Two-sided bounds on the ionization energies of SiCl₂

SiCl₂ lies in the yz plane, with z pointing from Si along the bisector of its two equal bonds. It has Si–Cl = 2.11 Å and ∠ClSiCl = 102°. Ĥ is the Coulomb Hamiltonian of 14 electrons (34 more are frozen) in 10 orbitals: 9a₁² 7b₂² 10a₁² 3b₁² 2a₂² 8b₂² 11a₁² of Hartree–Fock (RHF) in cc-pVDZ, and the 3 virtual combinations closest to the STO-3G space. Its rounded integrals define a finite-basis problem, not the continuum one. Energies are in eV, with totals counted from E(RHF) = −1208.007 Eh. The Fock levels are 9a₁ −18.34 (55% on Cl), 7b₂ −14.88 (82% on Cl), 10a₁ −13.99 (88% on Cl), 3b₁ −13.65 (90% on Cl), 2a₂ −12.81 (100% on Cl), 8b₂ −12.43 (100% on Cl), 11a₁ −10.33 (62% on Si), 4b₁ 2.46 (90% on Si), 12a₁ 7.24 (70% on Si) and 9b₂ 7.29 (77% on Si). Percentages are uncertified weights of orbitals on sets of like atoms and, below, of vectors in excitations i → a of the RHF determinant (only the largest are listed).

ψ is the lowest of 1294 ¹A₁ states (in C₂v). Bound the vertical ionization energies I₁ ≤ I₂ ≤ …, counted within each symmetry, to ²A₁, ²B₂ and ²A₂ states of SiCl₂⁺ in the same orbitals, with trial spaces of up to n + 1 holes and n particles (1h, 2h1p, …) and sharp floors under higher levels. Bounds are rounded outwards. Widths are taken from the printed bounds; other table entries, intermediate steps and diagnostics use unrounded values.

As exceptions, the intervals for I + ε and comparisons between bounds come from the printed numbers. In the tables, the Ritz value θ₁ is an upper bound, and so is rounded up.

A converged Temple bound fixes ψ's energy at −1.0384. Counted from there, Ritz values θ_j are upper bounds on I_j. Let W be the Gram matrix of their residuals, with W₁₁ = σ₁². Let β_m be level m + 1, rounded down after an untimed diagonalization and proved by a Cholesky factorization, so that I_(m+1) ≥ β_m. If θ_m < β_m, the eigenvalues of the m×m matrix θ_j δ_jk − W_jk/√((β_m − θ_j)(β_m − θ_k)) are lower bounds on I₁ to I_m (Lehmann; Temple for m = 1).

²A₁ has 3498 states, beginning with 92% 11a₁ hole, 86% 10a₁ hole, 57% 3b₁ 11a₁ → 4b₁ and 42% 9a₁ hole, and β₁ = 12.85, β₂ = 16.14 and β₃ = 17.18. The bare 11a₁ hole has θ = 10.328 + 1.038, and 42% of its variance is from 2h1p terms; its largest part is 9.3% 7b₂ 11a₁ → 9b₂. At 3h2p, θ₁ = 9.768, θ₂ = 12.956, W₁₁ = 2.304, W₂₂ = 4.446 and |W₁₂| = 0.4790. Temple gives I₁ ≥ 9.768 − 2.304/(12.85 − 9.768) ≈ 9.02. For m = 2 the diagonal is 9.768 − 2.304/6.372 = 9.41 and 12.956 − 4.446/3.184 = 11.56, and the coupling 0.4790/√(6.372×3.184) = 0.106, so I₁ ≥ 9.40 and I₂ ≥ 11.56.
space | size | ms | θ₁ | σ₁ | I₁ ≥ (m = 1) | I₁ ≥ (m = 2) | I₁ ≥ (m = 3) | I₂ without β₁
1h | 3 | 52 | 11.37 | 6.03 | −13.14 | −23.69 | – | [3.82, 15.04]
2h1p | 42 | 55 | 10.55 | 5.04 | −0.50 | 2.17 | – | [6.00, 13.88]
3h2p | 325 | 62 | 9.77 | 1.52 | 9.02 | 9.40 | 4.61 | [11.56, 12.96]
4h3p | 1202 | 430 | 9.731 | 0.796 | 9.527 | 9.631 | 9.643 | [12.66, 12.87]
5h4p | 2482 | 3100 | 9.7207 | 0.145 | 9.7138 | 9.7173 | 9.7177 | [12.840, 12.852]
6h5p | 3296 | 8600 | 9.7205 | 0.0294 | 9.7201 | 9.7202 | 9.7202 | [12.8510, 12.8515]
At 4h3p, m = 3 is 2.3 times as tight as Temple. At 3h2p, m = 3 is 6.9 times looser than Temple.

²B₂ has 3488 states, beginning with 89% 8b₂ hole, 82% 7b₂ hole, 76% 2a₂ 11a₁ → 4b₁ and 79% 2a₂ 11a₁ → 4b₁, and β₁ = 13.90, β₂ = 15.62 and β₃ = 17.65. The bare 8b₂ hole has θ = 12.428 + 1.038, and 37% of its variance is from 2h1p terms; its largest part is 9.3% 10a₁ 11a₁ → 9b₂. At 3h2p, Temple gives I₁ ≥ 11.586 − 2.053²/(13.90 − 11.586) ≈ 9.76.
space | size | ms | θ₁ | σ₁ | I₁ ≥ (m = 1) | I₁ ≥ (m = 2) | I₁ ≥ (m = 3) | I₂ without β₁
1h | 2 | 24 | 13.47 | 6.68 | −89.40 | – | – | ≤ 15.93
2h1p | 41 | 33 | 12.48 | 5.06 | −5.46 | −20.57 | −26.32 | [5.83, 14.91]
3h2p | 321 | 40 | 11.59 | 2.05 | 9.76 | 10.53 | 8.64 | [11.78, 14.00]
4h3p | 1198 | 270 | 11.51 | 0.873 | 11.19 | 11.32 | 11.38 | [13.71, 13.92]
5h4p | 2472 | 3100 | 11.4964 | 0.227 | 11.4750 | 11.4839 | 11.4880 | [13.8967, 13.9045]
6h5p | 3286 | 10000 | 11.4958 | 0.0391 | 11.4951 | 11.4953 | 11.4955 | [13.9038, 13.9041]
At 5h4p, m = 3 is 2.5 times as tight as Temple.

²A₂ has 3432 states, beginning with 89% 2a₂ hole, 86% 8b₂ 11a₁ → 4b₁, 80% 8b₂ 11a₁ → 4b₁ and 79% 7b₂ 11a₁ → 4b₁, and β₁ = 14.93, β₂ = 17.38 and β₃ = 17.69. The bare 2a₂ hole has θ = 12.810 + 1.038, and 36% of its variance is from 2h1p terms; its largest part is 11% 3b₁ 11a₁ → 9b₂. At 2h1p, Temple gives I₁ ≥ 12.860 − 5.131²/(14.93 − 12.860) ≈ 0.14.
space | size | ms | θ₁ | σ₁ | I₁ ≥ (m = 1) | I₁ ≥ (m = 2) | I₁ ≥ (m = 3)
1h | 1 | 16 | 13.85 | 6.56 | −25.96 | – | –
2h1p | 35 | 44 | 12.86 | 5.13 | 0.14 | −10.05 | –
3h2p | 310 | 54 | 11.95 | 2.07 | 10.51 | 9.52 | –
4h3p | 1178 | 350 | 11.87 | 0.882 | 11.61 | 11.72 | 11.73
5h4p | 2442 | 3500 | 11.8525 | 0.229 | 11.8354 | 11.8429 | 11.8434
6h5p | 3242 | 7700 | 11.8518 | 0.0384 | 11.8513 | 11.8515 | 11.8515
At 5h4p, m = 3 is 1.9 times as tight as Temple. At 2h1p, m = 2 is 1.8 times looser than Temple.

The best bounds, including those from β, compare with Koopmans' theorem (ε is the Fock level, as rounded) as follows, for the distinct tabulated levels enclosed to within 2 eV:
state | largest part | I | width/I | Koopmans' −ε | I + ε
1 ²A₁ | 92% 11a₁ hole | [9.7202, 9.7205] | 0.0031% | 10.33 | [−0.6098, −0.6095]
1 ²B₂ | 89% 8b₂ hole | [11.4955, 11.4958] | 0.0026% | 12.43 | [−0.9345, −0.9342]
1 ²A₂ | 89% 2a₂ hole | [11.8515, 11.8518] | 0.0025% | 12.81 | [−0.9585, −0.9582]
2 ²A₁ | 86% 10a₁ hole | [12.8510, 12.8515] | 0.0039% | 13.99 | [−1.1390, −1.1385]
2 ²B₂ | 82% 7b₂ hole | [13.9038, 13.9041] | 0.0022% | 14.88 | [−0.9762, −0.9759]